How many s, p, d, f and g electrons does Bi⁸⁺ have?

The bismuth ion Bi⁸⁺ has 75 electrons and a fixed nucleus, with H = Σᵢ(−½∇ᵢ² − 83/rᵢ) + W (continuum, nonrelativistic, atomic units), where W sums 1/rᵢⱼ over 2775 pairs. Let n count the electrons with orbital angular momentum l. Bound ⟨n⟩ in an exact ground state, of energy E.

Bounds are rounded outwards (lower ones down, upper ones up). The gap and percentages come from the printed numbers.

The Hartree–Fock determinant [Xe] 4f¹⁴ 5d⁷ ⁴F gives E ≤ −20078. So for any number t, a lower bound L on H + tn gives, in the ground state, t⟨n⟩ ≥ L − E ≥ L + 20078. Smearing the 75 electrons to Gaussians of width s lowers their repulsion, and their difference from a screening charge (charges q shaped like exp(−r²/a²)) has a positive Coulomb energy. Dropping that square gives Onsager's inequality W ≥ Σᵢu(rᵢ) − D, with u(r) = maxₛ[Σq erf(r/√(a² + s²))/r − 1/(√(2π)s)] and D = ΣΣqq′/√(π(a² + a′²)). That leaves independent electrons, whose lowest levels we add up. At t = 0, (q, a) = (3.6, 0.025), (14.3, 0.092), (32.7, 0.28), (24.2, 0.74) gives D ≤ 7589.89 (the unrounded sum of self-energies near 207, 887, 1524, 316 and cross terms near 609, 473, 133, 1790, 524, 1129). At a few radii, with one term for each Gaussian and the smeared electron's self-energy last, adding the terms as rounded:

r | best s | u(r) | screened charge 83 − ru
0.01 | 0.013 | 138 + 173 + 132 + 37 − 31 = 449 | 78.5
0.03 | 0.018 | 100 + 166 + 131 + 37 − 22 = 412 | 70.6
0.1 | 0.037 | 35.9 + 121.0 + 125.4 + 36.6 − 10.8 = 308.1 | 52.2
0.3 | 0.087 | 12.0 + 47.6 + 92.9 + 34.8 − 4.6 = 182.7 | 28.2
1 | 0.31 | 3.60 + 14.30 + 32.68 + 22.31 − 1.29 = 71.60 | 11.4
3 | 1.2 | 1.20 + 4.76 + 10.89 + 8.05 − 0.33 = 24.57 | 9.3

Lower bounds on the filled levels of −½∇² − 83/r + u are 1s² −3010.34, 2s² −517.39, 2p⁶ −500.48, 3s² −129.17, 3p⁶ −120.69, 3d¹⁰ −104.42, 4s² −33.51, 4p⁶ −29.67, 4d¹⁰ −22.45, 4f¹⁴ −12.53, 5s² −9.66, 5p⁶ −8.26, 5d⁷ −5.85, so E ≥ −12839.81 − 7589.89 ≥ −20430. That gap, 352 or 1.8% of the upper bound's size, gets divided by t, so t can't be small, while a large t distorts the atom.

The term tn shifts every level of one l by t, so t > 0 bounds the count from below and t < 0 from above. Each time the screening is refitted and the levels are refilled. An l that the determinant leaves empty is only lowered. The table has the best t tried from a round series, and, if that gives information, a smaller and a larger one.

l | t | L | count
s | 200 | −19304 | ≥ 3.8
s | 500 | −18104 | ≥ 3.9
s | 1000 | −17048 | ≥ 3.0
s | −15 | −20672 | ≤ 39.6
s | −30 | −21042 | ≤ 32.2
s | −70 | −22507 | ≤ 34.7
p | 50 | −19636 | ≥ 8.8
p | 100 | −19036 | ≥ 10.4
p | 200 | −18264 | ≥ 9.0
p | −15 | −20886 | ≤ 53.9
p | −30 | −21476 | ≤ 46.6
p | −70 | −23523 | ≤ 49.3
d | 50 | −19685 | ≥ 7.8
d | 100 | −19185 | ≥ 8.9
d | 200 | −18925 | ≥ 5.7
d | −20 | −21123 | ≤ 52.3
d | −50 | −22570 | ≤ 49.9
d | −100 | −25398 | ≤ 53.2
f | 3000 | −20235 | ≥ −0.1 (no information)
f | −15 | −20797 | ≤ 48.0
f | −30 | −21264 | ≤ 39.6
f | −70 | −23034 | ≤ 42.3
g | −15 | −20552 | ≤ 31.6
g | −30 | −20904 | ≤ 27.6
g | −70 | −22460 | ≤ 34.1

With the s levels raised by 500, (q, a) = (3.5, 0.025), (13.7, 0.089), (31.9, 0.28), (25.2, 0.78) gives D ≤ 7241.66 and, per electron, the lower bounds 1s² −2519.38, 2p⁶ −508.68, 3p⁶ −127.38, 3d¹⁰ −111.50, 4p⁶ −33.58, 4d¹⁰ −26.39, 2s² −25.50, 4f¹⁴ −16.60, 5p⁶ −9.82, 5d¹⁰ −7.19, 5f³ −4.16, so H + tn ≥ −10862.20 − 7241.66 ≥ −18104. Compared with t = 0, the filling has 3 more in 5d and 3 more in 5f, with 2 fewer in 3s, 2 fewer in 4s and 2 fewer in 5s. Hence the s count is ≥ (−18104 + 20078)/500 ≥ 3.9.

With the p levels lowered by 30, (q, a) = (4.6, 0.028), (18.2, 0.11), (29.7, 0.34), (20.7, 1.7) gives D ≤ 6342.22 and, per electron, the lower bounds 1s² −3030.44, 2p⁶ −552.30, 2s² −539.63, 3p⁶ −172.88, 3s² −151.38, 3d¹⁰ −126.84, 4p⁶ −77.96, 4s² −51.80, 5p⁶ −49.52, 4d¹⁰ −40.89, 6p⁶ −38.84, 7p⁶ −34.39, 8p⁶ −32.57, 9p⁵ −31.72, so H + tn ≥ −15133.16 − 6342.22 ≥ −21476. Compared with t = 0, the filling has 6 more in 6p, 6 more in 7p, 6 more in 8p and 5 more in 9p, with 14 fewer in 4f, 2 fewer in 5s and 7 fewer in 5d. Hence the p count is ≤ (−21476 + 20078)/(−30) ≤ 46.6.

With the f levels lowered by 30, (q, a) = (4.5, 0.028), (16.6, 0.11), (29.8, 0.3), (23, 1.1) gives D ≤ 6826.53 and, per electron, the lower bounds 1s² −3026.43, 2s² −532.42, 2p⁶ −515.69, 3s² −141.96, 3p⁶ −133.54, 3d¹⁰ −117.62, 4f¹⁴ −53.25, 4s² −44.10, 4p⁶ −40.27, 5f¹⁴ −37.39, 6f¹¹ −33.16, so H + tn ≥ −14436.74 − 6826.53 ≥ −21264. Compared with t = 0, the filling has 14 more in 5f and 11 more in 6f, with 10 fewer in 4d, 2 fewer in 5s, 6 fewer in 5p and 7 fewer in 5d. Hence the f count is ≤ (−21264 + 20078)/(−30) ≤ 39.6.

Taking the best rows, and that each count lies between 0 and 75:

l | determinant | certified
s | 2 + 2 + 2 + 2 + 2 | 3.9 to 32.2
p | 6 + 6 + 6 + 6 | 10.4 to 46.6
d | 10 + 10 + 7 | 8.9 to 49.9
f | 14 | 0.0 to 39.6
g | 0 | 0.0 to 27.6

The lower bounds account for 23.2 of the 75 electrons, or 31%. The table shows a positive mean count for s, p and d, and leaves that open for f and g.